Frustrating spins 1/2 on a 13-site fragment of the face-centred cubic lattice

All 13 sites have spin s = 1/2. H = Σ J Sᵢ·Sⱼ over 18 bonds:
J = 2 on 1–2, 3–4
J = 1 on 1–4, 2–3, 4–9, 5–7, 6–7, 7–9, 7–10, 8–11, 9–11, 11–12, 11–13
J = x on 2–4, 5–10, 6–10, 8–12, 12–13
As x rises from 0, bound the first point x* at which the ground state's total spin changes.

Bounds are rounded outwards (lower ones down, upper ones up), and the intercepts and slopes of the states' lines are rounded up. Percentages come from the printed bounds.

Write H = A + xB. For x ≤ 0, Lieb–Mattis applies to the sublattices {1,3,5,6,8,9,10,12,13} and {2,4,7,11}, of spins 9×1/2 = 9/2 and 4×1/2 = 2, so S = 5/2. Let E be the lowest energy with S = 5/2, and F that of the other 6 sectors. Certified diagonalization (0.2 s) gives, at x = 0:
S | multiplets | energy ≥ | slope ⟨B⟩ ≤
1/2 | 429 | −6.020 | 1.179
3/2 | 572 | −6.155 | 1.179
5/2 | 429 | −6.284 | 1.180
7/2 | 208 | −4.430 | 1.231
9/2 | 65 | −2.142 | 1.234
11/2 | 12 | 0.507 | 1.212
The one sector left out has energy ≥ 3.749.

Split B into solvable pieces, with S(…) summing spins:
  S₁₀·S(5,6) ≥ −(1/2)×(1 + 1) = −1; likewise S₁₂·S(8,13)
  S₂·S₄ ≥ −(1/2)×(1/2 + 1) = −0.75
So B ≥ −2×1 − 0.75 = −2.75. By Weyl, F ≥ −6.155 − 2.75x while E's state at x = 0 gives E ≤ −6.283 + 1.18x, so x* ≥ 0.128/3.93 ≥ 0.0325.

E and F are concave, so they lie above their chords and below their states' lines ⟨A⟩ + x⟨B⟩. The spin holds while one of E's lines is under F's chords, and has changed once one of F's lines is under E's chords. A coarse scan first finds the spin changed at x = 0.5, so start there.
x = 0.5: E ≥ −5.699 with line −6.277 + 1.157x, and F ≥ −6.154 (S = 1/2) with line −5.231 − 1.842x.
  −6.283 + 1.18x minus F's chord is −0.128 at 0 and 0.461 at 0.5, so x* ≥ 0.5×0.128/0.589 ≥ 0.10.
  −5.231 − 1.842x minus E's chord is 1.053 at 0 and −0.453 at 0.5, so x* ≤ 0.5×1.053/1.506 ≤ 0.35.
x = 0.2: E ≥ −6.049 with line −6.282 + 1.172x, and F ≥ −5.92 (S = 3/2) with line −6.153 + 1.171x.
  [0, 0.2] is safe: at worst, where two of E's lines meet at 0.001/0.008, −6.135 < −6.009.
  −6.282 + 1.172x minus F's chord is −0.1276 at 0.2 and 0.458 at 0.5, so x* ≥ 0.2 + 0.3×0.1276/0.5856 ≥ 0.265.
x = 0.3: E ≥ −5.932 with line −6.281 + 1.167x, and F ≥ −5.852 (S = 3/2) with line −5.751 − 0.333x.
  [0.2, 0.3] is safe: at worst, at 0.3, −5.930 < −5.852.
  −6.281 + 1.167x minus F's chord is −0.0789 at 0.3 and 0.4565 at 0.5, so x* ≥ 0.3 + 0.2×0.0789/0.5354 ≥ 0.329.
x = 0.36: E ≥ −5.8614 with line −6.2803 + 1.1639x, and F ≥ −5.8957 (S = 1/2) with line −5.2347 − 1.8357x.
  −6.2803 + 1.1639x minus F's chord is −0.07913 at 0.3 and 0.034404 at 0.36, so x* ≥ 0.3 + 0.06×0.07913/0.113534 ≥ 0.3418.
  −5.2347 − 1.8357x minus E's chord is 0.14659 at 0.3 and −0.034152 at 0.36, so x* ≤ 0.3 + 0.06×0.14659/0.180742 ≤ 0.3487.
x = 0.345: E ≥ −5.8789 with line −6.2806 + 1.1647x, and F ≥ −5.8682 (S = 1/2) with line −5.235 − 1.835x.
  [0.3, 0.345] is safe: at worst, at 0.345, −5.878 < −5.869.
  −6.2806 + 1.1647x minus F's chord is −0.0105785 at 0.345 and 0.034392 at 0.36, so x* ≥ 0.345 + 0.015×0.0105785/0.0449705 ≥ 0.3485.

So 0.3485 ≤ x* ≤ 0.3487. The width is 0.057% of the lower end, and Weyl's bound reached 9.3% of that end. Classical spins start to cant near 0.333. Further diagonalization finds a ground state with S = 1/2 at x = 0.35, 0.5, 1, 1.5, 2, 3, 5 and 10.